Completing the square for a three-term power-law potential in five dimensions

(a) A particle in five dimensions has H = −∇² + V with V = 9r² − 1/r + 10/r² (ħ²/2m = 1). E₀ is its lowest energy. Bound E₀ from below by factorizing H, and from above by a trial state.
(b) As in (a), with V = 9r² − 4/r + 10/r².
(c) As in (a), with V = 9r² − 6/r + 10/r².

Bounds are rounded outwards (lower ones down, upper ones up). Gaps, and the percentages by which bounds miss, come from the rounded numbers as printed.

(a) The ground state has no node, so work among radial states. Here ∇²ψ = ψ″ + 4ψ′/r, with weight r⁴.

For real W(r), integrating ‖ψ′ + Wψ‖² by parts gives H = A†A + U, with A = d/dr + W and U = V + div W − W², where div W = W′ + 4W/r (it is enough to treat ψ that vanish near r = 0). As A†A ≥ 0, E₀ ≥ inf U, and a number lies under U if the difference can be written with no negative term.

With W = ar, U = (9 − a²)r² + 5a − 1/r + 10/r², and inf U is largest near a = 1.89. For W = 2r,
  div W = 10 and W² = 4r²
  U = 5r² + 10 − 1/r + 10/r²
  r²(U − 93/4) = 5r⁴ − 53r²/4 − r + 10 = 5(r² − 11/8)² + (1/2)(r − 1)² + 3/64 ≥ 0
so E₀ ≥ 93/4 = 23.25.

With W = br + a/r, U = (9 − b²)r² + 5b − 2ab − 1/r + (−a² + 3a + 10)/r², and inf U is largest near a = −1.92 and b = 3.00. For W = 3r − 23/(12r),
  div W = 15 − 23/(4r²) and W² = 9r² − 23/2 + 529/(144r²)
  U = 53/2 − 1/r + 83/(144r²)
  r²(U − 1199/46) = 10r²/23 − r + 83/144 = (10/23)(r − 23/20)² + 1/720 ≥ 0
so E₀ ≥ 1199/46 > 26.0652.

Upper bound. The mean energy of any trial state is at least E₀. The state ψ = r² e^(−a²r²/2) has ⟨rⁿ⁺²⟩/⟨rⁿ⟩ = (n + 9)/(2a²) and ⟨r⟩ = 128/(35√π·a), and kinetic energy 23a²/14. So ⟨H⟩ = 23a²/14 + 81/(2a²) − 32a/(35√π) + 20a²/7, which has a minimum near a = 1.75, and a = 7/4 gives E₀ ≤ 161/32 + 648/49 − 8/(5√π) + 35/4 < 26.1031.

So 26.0652 ≤ E₀ ≤ 26.1031, a gap of 0.47% of the zero-point energy (8.11). Numerically (uncertified) E₀ ≈ 26.10232. On the same scale the lower bounds 23.2500 and 26.0652 miss it by 35% and 0.46%, and the upper by 0.0096%. In the numerical state, and for the last W, ⟨A†A⟩ makes up 1% of E₀ − 1199/46 and ⟨U − 1199/46⟩ the other 99%.

(b) With W = ar, U = (9 − a²)r² + 5a − 4/r + 10/r², and inf U is largest near a = 2.00. For W = 2r,
  div W = 10 and W² = 4r²
  U = 5r² + 10 − 4/r + 10/r²
  r²(U − 62/3) = 5r⁴ − 32r²/3 − 4r + 10 = 5(r² − 5/4)² + (11/6)(r − 12/11)² + 1/176 ≥ 0
so E₀ ≥ 62/3 > 20.6666.

With W = br + a/r, U = (9 − b²)r² + 5b − 2ab − 4/r + (−a² + 3a + 10)/r², and inf U is largest near a = −1.69 and b = 3.00. For W = 3r − 5/(3r),
  div W = 15 − 5/r² and W² = 9r² − 10 + 25/(9r²)
  U = 25 − 4/r + 20/(9r²)
  r²(U − 116/5) = 9r²/5 − 4r + 20/9 = (9/5)(r − 10/9)² ≥ 0
so E₀ ≥ 116/5 = 23.2.

Upper bound. The state ψ = r² e^(−a²r²/2) has ⟨rⁿ⁺²⟩/⟨rⁿ⟩ = (n + 9)/(2a²) and ⟨r⟩ = 128/(35√π·a), and kinetic energy 23a²/14. So ⟨H⟩ = 23a²/14 + 81/(2a²) − 128a/(35√π) + 20a²/7, which has a minimum near a = 1.79, and a = 9/5 gives E₀ ≤ 1863/350 + 25/2 − 1152/(175√π) + 324/35 < 23.3661.

So 23.2000 ≤ E₀ ≤ 23.3661, a gap of 2.0% of the zero-point energy (8.38). Numerically (uncertified) E₀ ≈ 23.35665. On the same scale the lower bounds 20.6666 and 23.2000 miss it by 32% and 1.9%, and the upper by 0.11%. In the numerical state, and for the last W, ⟨A†A⟩ makes up 3% of E₀ − 116/5 and ⟨U − 116/5⟩ the other 97%.

(c) With W = ar, U = (9 − a²)r² + 5a − 6/r + 10/r², and inf U is largest near a = 2.08. For W = 2r,
  div W = 10 and W² = 4r²
  U = 5r² + 10 − 6/r + 10/r²
  r²(U − 113/6) = 5r⁴ − 53r²/6 − 6r + 10 = 5(r² − 7/6)² + (17/6)(r − 18/17)² + 11/612 ≥ 0
so E₀ ≥ 113/6 > 18.833.

With W = br + a/r, U = (9 − b²)r² + 5b − 2ab − 6/r + (−a² + 3a + 10)/r², and inf U is largest near a = −1.54 and b = 3.00. For W = 3r − 3/(2r),
  div W = 15 − 9/(2r²) and W² = 9r² − 9 + 9/(4r²)
  U = 24 − 6/r + 13/(4r²)
  r²(U − 276/13) = 36r²/13 − 6r + 13/4 = (36/13)(r − 13/12)² ≥ 0
so E₀ ≥ 276/13 > 21.230.

Upper bound. The state ψ = r² e^(−a²r²/2) has ⟨rⁿ⁺²⟩/⟨rⁿ⟩ = (n + 9)/(2a²) and ⟨r⟩ = 128/(35√π·a), and kinetic energy 23a²/14. So ⟨H⟩ = 23a²/14 + 81/(2a²) − 192a/(35√π) + 20a²/7, which has a minimum near a = 1.82, and a = 9/5 gives E₀ ≤ 1863/350 + 25/2 − 1728/(175√π) + 324/35 < 21.510.

So 21.230 ≤ E₀ ≤ 21.510, a gap of 3.3% of the zero-point energy (8.59). Numerically (uncertified) E₀ ≈ 21.4799. On the same scale the lower bounds 18.833 and 21.230 miss it by 31% and 2.9%, and the upper by 0.35%. In the numerical state, and for the last W, ⟨A†A⟩ makes up 5% of E₀ − 276/13 and ⟨U − 276/13⟩ the other 95%.